Raising a 2-RDM bound without knowing the answer: one C≡C bond of phenylacetylene with its C1–C2 bond stretched to 1.35 Å

Phenylacetylene (C₈H₆, SMILES C#Cc1ccccc1, with its heavy atoms numbered from the left), with its C1–C2 bond stretched from 1.20 to 1.35 Å. It lies in the yz plane. We keep 6 electrons in 6 localized RHF/6-31G orbitals, and freeze the other 48. Filled in the mean field: 1 = σ(C1–C2), 2 = πy(C1–C2), 3 = πx(C1–C2). Empty: 4 = πy*(C1–C2), 5 = πx*(C1–C2), 6 = σ*(C1–C2).

H = Σ h_pq E_pq + ½ Σ (pq|rs)(E_pq E_rs − δ_qr E_ps), where E_pq = a_p†a_q + b_p†b_q, and a and b annihilate up and down electrons. Our bounds are for this finite model, defined by these rounded integrals, with h_pq = h_qp, (pq|rs) = (qp|rs) = (rs|pq) and all others zero. All energies are in millihartree.
h11 = −3509, h22 = −2568, h33 = −2536, h44 = −2365, h55 = −2310, h66 = −2295, h16 = −4, h24 = 13, h35 = 13
(11|11) = 718, (11|22) = 507, (11|33) = 500, (11|44) = 515, (11|55) = 508, (11|66) = 696, (22|22) = 451, (22|33) = 410, (22|44) = 467, (22|55) = 426, (22|66) = 513, (33|33) = 440, (33|44) = 427, (33|55) = 453, (33|66) = 506, (44|44) = 505, (44|55) = 459, (44|66) = 544, (55|55) = 492, (55|66) = 536, (66|66) = 724
(12|12) = 70, (13|13) = 68, (14|14) = 30, (15|15) = 30, (16|16) = 148, (23|23) = 18, (24|24) = 143, (25|25) = 14, (26|26) = 31, (34|34) = 14, (35|35) = 135, (36|36) = 31, (45|45) = 20, (46|46) = 48, (56|56) = 48
(11|16) = −1, (11|24) = −7, (11|35) = −7, (22|24) = −3, (22|35) = −2, (33|16) = 3, (33|24) = 1, (33|35) = 2, (44|16) = −5, (44|24) = −8, (44|35) = −6, (55|16) = −11, (55|24) = −13, (55|35) = −14, (66|24) = −6, (66|35) = −6
(12|14) = −2, (12|46) = 53, (13|15) = −3, (13|36) = 2, (13|56) = 52, (14|26) = 30, (14|46) = −2, (15|36) = 29, (15|56) = −4, (16|24) = 110, (16|35) = 108, (23|45) = 17, (24|35) = 112, (25|34) = 14, (25|45) = −1, (26|46) = −1, (34|45) = −1, (36|56) = −1

We want a good lower bound on the energy E of the lowest singlet, and will compare with a trial state only at the end. The variational 2-RDM (two-electron reduced density matrix) lower bound, or bootstrap, is a semidefinite program. Its unknowns are the one- and two-body moments (expectation values), and it minimizes ⟨H⟩ under conditions that the true state meets. The moments that it finds, the minimizer, need not be those of any state. They can be taken real, and averaged over spin rotations and the changes of orbitals' signs that leave H unchanged. We start with the sum rules ⟨N⟩ = 6, ⟨E_pq N⟩ = 6⟨E_pq⟩ and ⟨S²⟩ = 0, and with ⟨O†O⟩ ≥ 0 for every O that removes two electrons (the P condition), adds two (Q) or moves one (G). At each step we try further conditions, going on to larger ones, up to a limit, if none gains much. We shortlist them by their results, and from that list keep the cheapest that gains at least nine tenths as much as the best.

For orbital 1, say, α1 = a1†a1, β1 = b1†b1, α1′ = 1 − α1, n1 = E11, m1 = 2 − n1, S1 is its spin, and s1 and d1 project on single and double occupation. Numbers are computed in floating point unless they are called proved. Proved bounds are rounded outwards. Unproved energies and gains can be off by 1 in their last digit, as we round them so that they add up. Working uses the printed numbers, an expectation value given without working uses the unrounded moments, and a 0 may be a small number rounded.

Step 1. P, Q and G give −10378.169. We show a few of the moments, rounded, in units of 10⁻⁵.
moment | meaning | minimizer
n4 | electrons in πy*(C1–C2) | 9147
m2 | holes in πy(C1–C2) | 9138
m3 | holes in πx(C1–C2) | 8026
m2n4 | holes in πy(C1–C2) times electrons in πy*(C1–C2) | 14846
m3n5 | holes in πx(C1–C2) times electrons in πx*(C1–C2) | 12562
n4n5 | electrons in πy*(C1–C2) times electrons in πx*(C1–C2) | 3766
S4·S5 | spin correlation of πy*(C1–C2) and πx*(C1–C2) | −1696
S3·S5 | spin correlation of πx(C1–C2) and πx*(C1–C2) | −1629
S2·S4 | spin correlation of πy(C1–C2) and πy*(C1–C2) | −1563
E42² | a pair from πy(C1–C2) to πy*(C1–C2) | −32018
E42E53 | electrons from πy(C1–C2) to πy*(C1–C2) and from πx(C1–C2) to πx*(C1–C2) | −31042
E53² | a pair from πx(C1–C2) to πx*(C1–C2) | −28281

Erdahl's T1 condition is ⟨O†O + OO†⟩ ≥ 0 for any sum O of products of three annihilators. The three-body terms cancel. T2 is like T1, but for products of a creator followed by two annihilators. The negative eigenvalues of the whole T1 matrix, over spin orbitals, add up to −5051 in those units, with most weight on products of the orbitals 235 (10%), 146 (9%), 234 (9%) and 156 (8%). Those of T2 add up to −19592, led by 3†16 (5%), 2†16 (4%), 5†16 (4%) and 4†16 (4%).

To find the numbered tests, we scan thousands of simple inequalities at the minimizer, and pick a few that it breaks, favouring short ones with a large estimated gain.

(1) This tests the amplitude for moving two electrons from πx(C1–C2) and πx*(C1–C2) to σ(C1–C2) and σ*(C1–C2) with the T2 operators u = b4†a1a6, v = b4†a3a5 and w = b6†a2a6, writing (u,v) for ⟨u†v + vu†⟩.
(u,u) = ⟨α1β4′α6 + α1′β4α6′⟩ = ⟨α6 + α1′β4 − α1′α6 − β4α6⟩ = 1043 + 348 − 914 − 400 = 77
(v,v) = ⟨α3β4′α5 + α3′β4α5′⟩ = ⟨α5 + α3′β4 − α3′α5 − β4α5⟩ = 4008 + 1181 − 3684 − 1507 = −2, which is already impossible
(w,w) = ⟨α2α6β6′ + α2′α6′β6⟩ = ⟨α6 − α2′α6 + α2′β6 − α6β6⟩ = 1043 − 192 + 318 − 442 = 727
(u,v) = ⟨a1†a6†a5a3⟩ = −140
(u,w) = ⟨−a1†b6†b4a2⟩ = 216
(v,w) = 0
For O = 3u + 3v − w, (O,O) = 9(77) + 9(−2) + 727 + 18(−140) − 6(216) − 6(0) = −2414, which is impossible.

(2) X = α6 + β6 − α1′ takes integer values, so X(X − 1) ≥ 0.
⟨½X(X − 1)⟩ = ⟨α1′ − α1′α6 − α1′β6 + α6β6⟩ = 1043 − 914 − 594 + 442 = −23, which is impossible.

T2′ extends T2 by letting each of its two squares add its own single annihilators, on any of the same orbitals, to O. Braces limit O to some orbitals. Three sets in braces give the orbitals for each of O's three factors. Doublet or quartet limits O to that spin. We can ask that a few orbitals have a positive reduced density matrix, with only the electron numbers and spins that the other orbitals can complete. Its higher moments are new unknowns, shared with any other condition on those orbitals.
A condition's cost is its number of Lagrange multipliers: one for an equation or inequality, and r(r + 1)/2 for each spin block with r rows, which makes 2034 for P, Q and G. Its least eigenvalue is that of its matrix at the current minimizer, in the moments' units, with a row for each distinct product of operators. Its gain is the rise in the bound when we add it and solve again. A density matrix has a row for each allowed state. Higher moments are chosen to make the least eigenvalue as large as possible, even where kept conditions share them.
To search for good orbitals for a type of condition, we estimate the gains of many choices, solve with up to three of the most promising, and list the best. Other candidates may just take the orbitals of a numbered test. In all we solve with 16 conditions, and list 8.
condition | cost | least eigenvalue | gain
(1) alone | 1 | – | 0.073
(1) with any coefficients | 6 | −130 | 0.080
density matrix of {1,6} | 15 | −5.9 | 0.011
T1 on {1,5,6} | 37 | −112 | 0.179
quartet T2 on {2,4}†{1,5,6}{3,5,6} | 78 | −108 | 0.131
density matrix of {1,5,6} | 105 | −9.5 | 0.250
doublet T1 on {6}{1,4,5}{2,3,6} | 120 | −136 | 0.550
T2′ on {4}†{1,3}{5,6} | 181 | −144 | 0.079
We keep doublet T1 on {6}{1,4,5}{2,3,6}, and the bound rises to −10377.619.

Step 2. From here on we mostly pick moments that have changed a lot, or that a test below depends on.
moment | meaning | last minimizer | minimizer
d6 | σ*(C1–C2) doubly occupied | 442 | 616
S1·S6 | spin correlation of σ(C1–C2) and σ*(C1–C2) | −480 | −503
S2·S6 | spin correlation of πy(C1–C2) and σ*(C1–C2) | 188 | 264
S3·S6 | spin correlation of πx(C1–C2) and σ*(C1–C2) | 196 | 264
E42² | a pair from πy(C1–C2) to πy*(C1–C2) | −32018 | −32224

The negative eigenvalues of T1 add up to −4931, led by 235 (10%), 146 (10%), 156 (9%) and 234 (8%). Those of T2 add up to −25694, led by 1†23 (3%), 6†56 (3%), 3†16 (3%) and 6†16 (3%).

(3) This tests the amplitude for moving two electrons from σ(C1–C2) and πy*(C1–C2) to πy(C1–C2) and σ*(C1–C2) with the T2 operators u = b6†a1a6, v = b4†a2a6 and w = b5†a3a6.
(u,u) = ⟨α1α6β6′ + α1′α6′β6⟩ = ⟨α6 − α1′α6 + α1′β6 − α6β6⟩ = 1034 − 906 + 570 − 616 = 82
(v,v) = ⟨α2β4′α6 + α2′β4α6′⟩ = ⟨α6 + α2′β4 − α2′α6 − β4α6⟩ = 1034 + 3196 − 229 − 375 = 3626
(w,w) = ⟨α3β5′α6 + α3′β5α6′⟩ = ⟨α6 + α3′β5 − α3′α6 − β5α6⟩ = 1034 + 2643 − 238 − 398 = 3041
(u,v) = ⟨−a2†b6†b4a1⟩ = 701
(u,w) = ⟨−a3†b6†b5a1⟩ = 586
(v,w) = ⟨−a2†b5†b4a3⟩ = 1669
For O = 8u − v − w, (O,O) = 64(82) + 3626 + 3041 − 16(701) − 16(586) + 2(1669) = −5339, which is impossible.

(4) The spin of πx(C1–C2) can couple to σ*(C1–C2) only while that holds one electron, and S3·S6 is −¾ in a singlet and ¼ in a triplet. So S3·S6 ≤ ¼ s6.
⟨¼ s6 − S3·S6⟩ = ¼(835) − 264 ≈ −55, which is impossible.

We solve with 19 conditions, and list 10.
condition | cost | least eigenvalue | gain
(3) alone | 1 | – | 0.200
(4) alone | 1 | – | 0.030
(4) for every choice of orbitals | 30 | – | 0.064
T1 on {1,5,6} | 37 | −71 | 0.019
density matrix of {1,5,6} | 105 | −5.0 | 0.048
T2 on {4,5,6}†{6}{1,2,3} | 216 | −81 | 0.202
doublet T1 on {1,4}{1,4,5}{2,3,6} | 300 | −175 | 0.775
T2′ on {4,6}†{1,2}{4,6} | 336 | −118 | 0.095
T2 on {4,6}†{5,6}{1,2,3} | 378 | −159 | 0.174
quartet T2 on {4,5,6}†{1,3,4,6}{2,3,4,6} | 465 | −91 | 0.245
We keep doublet T1 on {1,4}{1,4,5}{2,3,6}, and the bound rises to −10376.844.

Step 3. The unit is now 10⁻⁴.
moment | meaning | last minimizer | minimizer
n4 | electrons in πy*(C1–C2) | 909 | 879
S2·S3 | spin correlation of πy(C1–C2) and πx(C1–C2) | −159 | −121
S4·S5 | spin correlation of πy*(C1–C2) and πx*(C1–C2) | −166 | −122
E23E54 | electrons from πx(C1–C2) to πy(C1–C2) and from πy*(C1–C2) to πx*(C1–C2) | −1001 | −887
E61E42 | electrons from σ(C1–C2) to σ*(C1–C2) and from πy(C1–C2) to πy*(C1–C2) | −1347 | −1379

The negative eigenvalues of T1 add up to −185, led by 126 (14%), 136 (9%), 345 (9%) and 146 (9%). Those of T2 add up to −1108, led by 5†35 (4%), 6†46 (3%), 5†26 (3%) and 4†24 (3%).

(5) This tests the amplitude for moving two electrons from πx(C1–C2) and πy*(C1–C2) to πy(C1–C2) and πx*(C1–C2) with the T2 operators u = b6†a5a6, v = b4†a4a5, w = b2†a3a4 and x = b1†a3a6.
(u,u) = ⟨α5α6β6′ + α5′α6′β6⟩ = ⟨β6 + α5α6 − α5β6 − α6β6⟩ = 102 + 18 − 45 − 44 = 31
(v,v) = ⟨α4β4′α5 + α4′β4α5′⟩ = ⟨β4 − α4β4 + α4α5 − β4α5⟩ = 440 − 269 + 38 − 119 = 90
(w,w) = ⟨β2′α3α4 + β2α3′α4′⟩ = ⟨α3′ − β2′α3′ + β2′α4 − α3′α4⟩ = 390 − 123 + 288 − 62 = 493
(x,x) = ⟨β1′α3α6 + β1α3′α6′⟩ = ⟨α3′ − β1′α3′ + β1′α6 − α3′α6⟩ = 390 − 37 + 51 − 21 = 383
(u,v) = ⟨a4†b6†b4a6⟩ = 28
(u,w) = 0
(u,x) = ⟨−a3†b6†b1a5⟩ = −88
(v,w) = ⟨a5†b2†b4a3⟩ = 184
(v,x) = 0
(w,x) = ⟨−a6†b2†b1a4⟩ = 74
For O = 7u − 6v + 2w + x, (O,O) = 49(31) + 36(90) + 4(493) + 383 − 84(28) + 28(0) + 14(−88) − 24(184) − 12(0) + 4(74) = −590, which is impossible.

We solve with 15 conditions, and list 8.
condition | cost | least eigenvalue | gain
(5) alone | 1 | – | 0.137
(5) with any coefficients | 10 | −7.0 | 0.150
quartet T2 on {2,5,6}†{2,5,6}{4,5,6} | 171 | −8.9 | 0.074
quartet T2 on {4,5,6}†{1,3,4,6}{2,3,4,6} | 465 | −2.5 | 0.014
T2′ on {1,6}†{1,2,4}{2,4,6} | 744 | −8.8 | 0.228
density matrix of {1,3,5,6} | 860 | −0.47 | 0.508
doublet T1 on {1,2,6}{1,4,5}{1,2,3,6} | 861 | −8.3 | 0.305
T1 on {1,2,3,4,6} | 875 | −8.0 | 0.192
The last addition has cut the gain of quartet T2 on {4,5,6}†{1,3,4,6}{2,3,4,6} from 0.245 to 0.014. We keep the density matrix of {1,3,5,6}, and the bound rises to −10376.336.

Step 4. The unit is now 10⁻⁵.
moment | meaning | last minimizer | minimizer
d4 | πy*(C1–C2) doubly occupied | 2694 | 2758
n4 | electrons in πy*(C1–C2) | 8792 | 8624
m3n6 | holes in πx(C1–C2) times electrons in σ*(C1–C2) | 1194 | 861
n5n6 | electrons in πx*(C1–C2) times electrons in σ*(C1–C2) | 1270 | 772
E53² | a pair from πx(C1–C2) to πx*(C1–C2) | −27947 | −28671

The negative eigenvalues of T1 add up to −872, led by 234 (10%), 245 (9%), 146 (6%) and 126 (6%). Those of T2 add up to −6736, led by 4†24 (7%), 5†35 (5%), 2†24 (4%) and 4†45 (4%).

(6) This tests the spins and occupations of πy(C1–C2), πx(C1–C2) and πy*(C1–C2) with the T2 operators u = b4†a2a4, v = b1†a1a2 and w = b3†a2a3.
(u,u) = ⟨α2α4β4′ + α2′α4′β4⟩ = ⟨α4 − α2′α4 + α2′β4 − α4β4⟩ = 4312 − 4051 + 2912 − 2758 = 415
(v,v) = ⟨α1β1′α2 + α1′β1α2′⟩ = ⟨β1′ − α1′β1′ + α1′α2′ − β1′α2′⟩ = 1012 − 350 + 94 − 345 = 411
(w,w) = ⟨α2α3β3′ + α2′α3′β3⟩ = ⟨β3′ + α2′α3′ − α2′β3′ − α3′β3′⟩ = 3867 + 383 − 1166 − 2233 = 851
(u,v) = ⟨a1†b4†b1a4⟩ = −147
(u,w) = ⟨−a3†b4†b3a4⟩ = 472
(v,w) = ⟨a1†b3†b1a3⟩ = 285
For O = 4u + 3v − 3w, (O,O) = 16(415) + 9(411) + 9(851) + 24(−147) − 24(472) − 18(285) = −1988, which is impossible.

We solve with 12 conditions, and list 5.
condition | cost | least eigenvalue | gain
(6) with any coefficients | 6 | −58 | 0.111
doublet T1 on {1,2}{1,2,3}{4,5,6} | 300 | −26 | 0.063
T2′ on {1,2,3,4}†{4}{1,2,3,4} | 744 | −123 | 0.144
density matrix of {1,2,4,6} | 860 | −2.3 | 0.518
T1 on {1,2,3,4,6} | 875 | −37 | 0.147
We keep the density matrix of {1,2,4,6}, and the bound rises to −10375.818.

Step 5. The unit is now 10⁻⁴.
moment | meaning | last minimizer | minimizer
m3 | holes in πx(C1–C2) | 773 | 761
n4 | electrons in πy*(C1–C2) | 862 | 854
n5 | electrons in πx*(C1–C2) | 771 | 757
E23E54 | electrons from πx(C1–C2) to πy(C1–C2) and from πy*(C1–C2) to πx*(C1–C2) | −885 | −873
E51E63 | electrons from σ(C1–C2) to πx*(C1–C2) and from πx(C1–C2) to σ*(C1–C2) | −131 | −79

The negative eigenvalues of T1 add up to −60, led by 234 (15%), 245 (12%), 224 (10%) and 345 (10%). Those of T2 add up to −617, led by 4†24 (7%), 5†35 (6%), 4†45 (4%) and 4†34 (4%).

(7) This tests the amplitude for moving two electrons from πx(C1–C2) and πy*(C1–C2) to πy(C1–C2) and πx*(C1–C2) with the T2 operators u = b4†a4a5, v = b3†a3a5, w = b6†a5a6 and x = b2†a3a4.
(u,u) = ⟨α4β4′α5 + α4′β4α5′⟩ = ⟨β4 − α4β4 + α4α5 − β4α5⟩ = 427 − 270 + 39 − 117 = 79
(v,v) = ⟨α3β3′α5 + α3′β3α5′⟩ = ⟨α3′ − α3′β3′ − α3′α5 + β3′α5⟩ = 380 − 221 − 353 + 237 = 43
(w,w) = ⟨α5α6β6′ + α5′α6′β6⟩ = ⟨β6 + α5α6 − α5β6 − α6β6⟩ = 101 + 6 − 33 − 31 = 43
(x,x) = ⟨β2′α3α4 + β2α3′α4′⟩ = ⟨α3′ − β2′α3′ + β2′α4 − α3′α4⟩ = 380 − 116 + 286 − 57 = 493
(u,v) = ⟨−a3†b4†b3a4⟩ = 49
(u,w) = ⟨a4†b6†b4a6⟩ = 27
(u,x) = ⟨a5†b2†b4a3⟩ = 180
(v,w) = ⟨a3†b6†b3a6⟩ = −12
(v,x) = ⟨−a5†b2†b3a4⟩ = 128
(w,x) = 0
For O = 5u − 3v − 3w − x, (O,O) = 25(79) + 9(43) + 9(43) + 493 − 30(49) − 30(27) − 10(180) + 18(−12) + 6(128) + 6(0) = −286, which is impossible.

We solve with 13 conditions, and list 6.
condition | cost | least eigenvalue | gain
(7) alone | 1 | – | 0.187
T2′ on {2,4,5}†{4}{3,4,5} | 297 | −4.1 | 0.014
T2 on {4,5,6}†{2,3}{4,5,6} | 837 | −11 | 0.317
density matrix of {2,4,5,6} | 860 | −0.26 | 0.358
T2 on {2,3,4,6}†{4,5}{3,4,6} | 1200 | −6.6 | 0.226
doublet T1 on {1,4,5}{1,2,4,5}{2,3,4,5,6} | 1275 | −6.2 | 0.067
We keep the density matrix of {2,4,5,6}, and the bound rises to −10375.460.

Step 6.
moment | meaning | last minimizer | minimizer
S2·S3 | spin correlation of πy(C1–C2) and πx(C1–C2) | −116 | −105
S3·S4 | spin correlation of πx(C1–C2) and πy*(C1–C2) | 73 | 62
S4·S5 | spin correlation of πy*(C1–C2) and πx*(C1–C2) | −116 | −104
E51² | a pair from σ(C1–C2) to πx*(C1–C2) | −220 | −267
E52E43 | electrons from πy(C1–C2) to πx*(C1–C2) and from πx(C1–C2) to πy*(C1–C2) | 329 | 456

The negative eigenvalues of T1 add up to −22, led by 245 (16%), 234 (15%), 244 (10%) and 355 (9%). Those of T2 add up to −336, led by 4†24 (9%), 5†35 (8%), 4†25 (5%) and 2†34 (4%).

We solve with 12 conditions, and list 6.
condition | cost | least eigenvalue | gain
doublet T1 on {1,4,5}{1,4,5}{2,3,5,6} | 561 | −3.0 | 0.045
density matrix of {2,3,4,5} | 860 | −0.15 | 0.431
quartet T2 on {1,4,5,6}†{3,4,5,6}{1,2,4,5,6} | 1596 | −2.5 | 0.104
all of T1 | 2695 | −3.7 | 0.060
T2′ on {1,2,3,5}†{3,4,5,6}{3,4,5,6} | 3226 | −24 | 0.989
T2 on {4,5,6}†{3,4,5}{1,2,3,5,6} | 3747 | −5.2 | 0.125
We keep T2′ on {1,2,3,5}†{3,4,5,6}{3,4,5,6}, and the bound rises to −10374.471.

Step 7.
moment | meaning | last minimizer | minimizer
d4 | πy*(C1–C2) doubly occupied | 266 | 284
S2·S4 | spin correlation of πy(C1–C2) and πy*(C1–C2) | −172 | −145
S3·S5 | spin correlation of πx(C1–C2) and πx*(C1–C2) | −178 | −160
E53E24 | electrons from πx(C1–C2) to πx*(C1–C2) and from πy*(C1–C2) to πy(C1–C2) | 977 | 906
E61E35 | electrons from σ(C1–C2) to σ*(C1–C2) and from πx*(C1–C2) to πx(C1–C2) | 472 | 451

The negative eigenvalues of T1 add up to −91, led by 245 (20%), 234 (18%), 355 (9%) and 244 (8%). Those of T2 add up to −425, led by 5†24 (7%), 4†45 (6%), 3†24 (6%) and 4†34 (6%).

We solve with 8 conditions, and list 7.
condition | cost | least eigenvalue | gain
density matrices of {1,2,3}, {1,2,5}, {1,3,4} and {1,4,5} | 420 | 0.17 | 0.000
density matrix of {2,3,4,5} | 860 | −0.62 | 0.190
quartet T2 on {4,5,6}†{1,3,4,5,6}{2,3,4,5,6} | 1035 | −8.5 | 0.062
doublet T1 | 2485 | −17 | 0.102
all of T1 | 2695 | −17 | 0.102
T2′ on {1,2,4,5,6}†{2,5,6}{1,2,3,4,5,6} | 12708 | −19 | 0.138
T2′ on {2,3,4,5,6}†{1,2,3,5}{2,3,4,5,6} | 16513 | −26 | 0.155
The last addition has raised the gain of all of T1 from 0.060 to 0.102. We keep the density matrix of {2,3,4,5}, and the bound rises to −10374.281.

We stop here, as the conditions' gains have become small next to their total so far.

How much is still missing? The bound has risen by 3.888, while the sum of T2's negative eigenvalues, in units of 10⁻⁴, has gone from −1959 to −51. But that sum can't see what T2 itself misses, so a small one doesn't mean a small gap. To know, we need an upper bound.
A configuration lists the number of electrons in each orbital. The upper bound comes from a trial state, here the lowest singlet eigenvector, at −10373.046. Its main configurations, with their weights rounded down, are 222000 91.6%, 211110 2.2%, 202200 2.2%, 220020 1.8%, 112101 0.59%, 121011 0.57%. So the gap was 5.123 and is now 1.235, with 76% of it closed.

These seven additions cost 7086. Leaving out each addition in turn would lose 0.000, 0.000, 0.602, 0.477, 0.158, 0.748 and 0.190. So doublet T1 on {1,4}{1,4,5}{2,3,6}, for one, could now be dropped. For comparison, P, Q and G would leave 3.251 with all of T1 at a cost of 2695, or 0.890 with all of T2′ at a cost of 30201.

For the conditions that we kept, the Lagrange multipliers write H as a constant plus terms with nonnegative expectation values (a sum-of-squares certificate, too long to print). Rounding them and the trial state, checking in exact arithmetic and rounding the result outwards proves −10374.282 ≤ E ≤ −10373.046.
Evaluating the certificate in the trial state shows where the remaining gap is, rounded so as to add up: 0.029 in P, 0.020 in Q, 0.595 in G, 0.139 in the density matrix of {1,3,5,6}, 0.108 in the density matrix of {1,2,4,6}, 0.070 in the density matrix of {2,4,5,6}, 0.235 in T2′ on {1,2,3,5}†{3,4,5,6}{3,4,5,6} and 0.039 in the density matrix of {2,3,4,5}. The other conditions have under 0.001 each.